Sum-rule bounds on the Van Vleck susceptibility of H₂NBeH

H₂NBeH is planar (yz), with N–Be–H′ in that order along the twofold axis z. It has N–H = 1.02 Å, N–Be = 1.50 Å, Be–H′ = 1.33 Å and ∠HNBe = 126°. Ĥ is the Coulomb Hamiltonian of 8 electrons (6 more are frozen) in 8 orbitals: 1b₂² 4a₁² 5a₁² 1b₁² of Hartree–Fock (RHF) in aug-cc-pVDZ, and the 4 virtual combinations spanning their coupled response to a magnetic field along z. Its rounded integrals define a finite-basis problem, not the continuum one. Energies are in Eh, with totals counted from E(RHF) = −70.869 Eh. The Fock levels are 1b₂ −0.628 (60% on N), 4a₁ −0.578 (71% on N), 5a₁ −0.453 (54% on H′), 1b₁ −0.397 (87% on N), v₁ 0.215 (70% on Be), v₂ 0.351, v₃ 0.524 and v₄ 0.929. Percentages are uncertified weights of orbitals on sets of like atoms and, below, of vectors in excitations i → a of the RHF determinant (only the largest are listed).

ψ is the lowest of 468 ¹A₁ states (in C₂v). An excited state n, at ω above it, has strength s = |⟨n|L_z|ψ⟩|², with the electrons' angular momentum taken about the centre of nuclear charge. Bound ξ_zz = ½Σs/ω in atomic units, from the sums m_k = Σsωᵏ, which are expectation values in ψ, and a sharp floor under ω. Bounds are rounded outwards. Widths are taken from the printed bounds; other table entries, intermediate steps and diagnostics use unrounded values.

L_z takes ψ into 432 excited ¹A₂ states, as 48% 1b₂ → v₃, 26% 1b₁ → v₁ and 20% 4a₁ → v₄. The lowest (99% 1b₁ → v₁) has ω ≥ Δ = 0.298. Both ψ and Δ come from an untimed diagonalization, and are then verified. The sums are m₀ = 0.633454, m₁ = 0.479673, m₂ = 0.428862 and m₃ = 0.425529. Putting every ω at Δ gives Unsöld's ξ_zz ≤ ½m₀/Δ = 0.31673/0.298 ≈ 1.07. The mean is a₁ = m₁/m₀ = 0.75723, so by convexity ξ_zz ≥ 0.31673/0.75723 ≈ 0.418. With the variance b₁² = m₂/m₀ − a₁² ≈ 0.10362, the worst case is a 2×2 matrix with elements a₁, b₁ and a* that has one level at Δ. That needs a* = 0.298 + 0.10362/(0.75723 − 0.298) ≈ 0.5236, so ξ_zz ≤ 0.31673/(0.75723 − 0.10362/0.5236) ≈ 0.567. From m₃ the true element is a₂ ≈ 0.7782, and 0.31673/(0.75723 − 0.10362/0.7782) ≈ 0.507 is a lower bound again. In general the sums through m_2k fix k Lanczos steps, and ξ_zz = ½m₀/(a₁ − b₁²/(a₂ − b₂²/…)). As the derivatives of 1/ω alternate in sign, this is too low when cut off after a_k (Gauss), and too high when closed by the a* that puts a pole at Δ (Radau):
k | a_k | b_k | a* | ξ_zz ≥ | ≤ | width/middle
1 | 0.7572 | 0.3219 | 0.5236 | 0.418 | 0.567 | 30%
2 | 0.7782 | 0.4436 | 1.071 | 0.507 | 0.544 | 7.0%
3 | 1.306 | 0.5243 | 1.468 | 0.5349 | 0.5413 | 1.2%
4 | 1.848 | 0.8110 | 2.027 | 0.5397 | 0.5410 | 0.24%
5 | 2.630 | 0.7865 | 1.325 | 0.54061 | 0.54086 | 0.046%
6 | 2.623 | 1.313 | 1.626 | 0.540725 | 0.540815 | 0.017%

The 6 steps take 2 ms. At k = 2, Gauss puts the rounded strengths 0.3270 at 0.446 and 0.3064 at 1.090, and Radau 0.1710 at 0.298, 0.4097 at 0.860 and 0.0528 at 1.449. The uncertified spectrum's main lines are 0.164 at 0.299 (99% 1b₁ → v₁), 0.299 at 0.830 (98% 1b₂ → v₃) and 0.0716 at 1.156 (52% 4a₁ → v₄). Radau's pole at Δ gives 53% of its bound, and the real level 51% of ξ_zz. The upper side has 7.1% of the unrounded slack.

For comparison, coupled Hartree–Fock with all electrons and all of aug-cc-pVDZ gives ξ_zz = 0.620 (uncertified).

Changing N–Be from 1.50 Å, with new orbitals:
N–Be | Δ | m₀ | a₁ | b₁ | ξ_zz at k = 1 | at k = 6
1.30 Å | 0.323 | 0.6498 | 0.7858 | 0.318 | [0.413, 0.543] | [0.521891, 0.521950]
1.80 Å | 0.273 | 0.6020 | 0.7290 | 0.321 | [0.412, 0.576] | [0.54706, 0.54718]
2.00 Å | 0.261 | 0.5815 | 0.7203 | 0.320 | [0.403, 0.572] | [0.54120, 0.54136]
2.40 Å | 0.247 | 0.5501 | 0.7216 | 0.324 | [0.381, 0.553] | [0.51933, 0.51954]

So ξ_zz is higher at 1.80 Å than at any other value shown.